The vorticity at which a superconducting ring nucleates in a uniform field

The linearized Ginzburg–Landau operator H = (−i∇ − A)² acts on the continuum ring 2/3 < r < 1, with ∂ψ/∂r = 0 at r = 2/3 and ∂ψ/∂r = 0 at r = 1. The field is B = 2, in the hole too, plus a line of 2/3 flux quanta at the centre, so A_φ = (2/3)/r + r. Which angular factor e^(imφ) has the lowest level E, and what is E?

Bounds are rounded outwards (lower ones down, upper ones up). Gaps come from the printed numbers.

The enclosed flux is Φ = 2/3 + r² quanta, and sector m has the potential (m − Φ)²/r². Since 10/9 ≤ Φ ≤ 5/3, any m < 1 or m > 2 has a higher potential everywhere than the nearer of those two, and can't be lowest. Put r = 2/3 + (1/3)x and call the radial function f(x). For f > 0 obeying the boundary conditions, a sector's lowest level lies within the range of Hf/f (Barta). When its numerator and denominator are expanded in x^j(1 − x)^(n − j), with n the larger degree, Hf/f is a weighted mean of the ratios of their coefficients. Numerical solutions suggest separating the sectors at 0.5.

m = 1: Hf = [−(324 + 324x + 81x²)f″ − (162 + 81x)f′ + (1 + 8x + 18x² + 8x³ + x⁴)f]/(36 + 36x + 9x²), with f′(1) = 0 and f′(0) = 0.
  f = 1, f′ = 0,
  Hf/f = (1 + 8x + 18x² + 8x³ + x⁴)/(36 + 36x + 9x²).
The ratios are 1/36 ≈ 0.03, 12/180 ≈ 0.07, 48/333 ≈ 0.14, 72/270 ≈ 0.27, 36/81 ≈ 0.44, all below 0.5.

m = 2: Hf = [−(324 + 324x + 81x²)f″ − (162 + 81x)f′ + (64 − 64x + 8x³ + x⁴)f]/(36 + 36x + 9x²).
  f = 59 + 4x² − 4x³ + x⁴, f′ = 8x − 12x² + 4x³,
  Hf/f = (1184 + 112x + 4792x² − 1660x³ − 917x⁴ − 32x⁵ − 28x⁶ + 4x⁷ + x⁸)/(2124 + 2124x + 675x² − 72x⁴ + 9x⁶).
The ratios are 1184/2124 ≈ 0.557, 9584/19116 ≈ 0.501, 38728/75015 ≈ 0.516, 95748/167598 ≈ 0.571, 149463/233073 ≈ 0.641, 145764/206496 ≈ 0.706, 85158/113778 ≈ 0.748, 26892/35640 ≈ 0.755, 3456/4860 ≈ 0.711, all above 0.5.

So the ground state has m = 1. Polynomials fitted to flatten Hf/f about the numerical energies, checked exactly, for it and for m = 2, which lies about 0.431 higher:
degree | E ≥ | E ≤ | m = 2 level ≥ | ≤ | E's gap/splitting | seconds
3 | 0.208 | 0.237 | 0.50 | 0.97 | 0.067 | 0.01
4 | 0.2166 | 0.2186 | 0.612 | 0.687 | 0.0046 | 0.02
6 | 0.217558 | 0.217598 | 0.6474 | 0.6492 | 9.3e-5 | 0.02
8 | 0.21757739 | 0.21757814 | 0.648296 | 0.648329 | 1.7e-6 | 0.03

The candidate sectors' lowest levels are about 0.2176 (m = 1) and 0.6483 (m = 2). The commutator bound H ≥ B would claim 2, which is false here: it omits a boundary term.

The lowest sector as B is scaled, with the flux line fixed:
factor | m | lower | upper
0.3 | 1 | 0.0271 | 0.0272
0.55 | 1 | 0.0139 | 0.0140
0.85 | 1 | 0.1172 | 0.1173
1 | 1 | 0.2175 | 0.2176
1.1 | 1 | 0.3024 | 0.3025
So E is lower at factor 0.55 than at 0.3, although the field is stronger.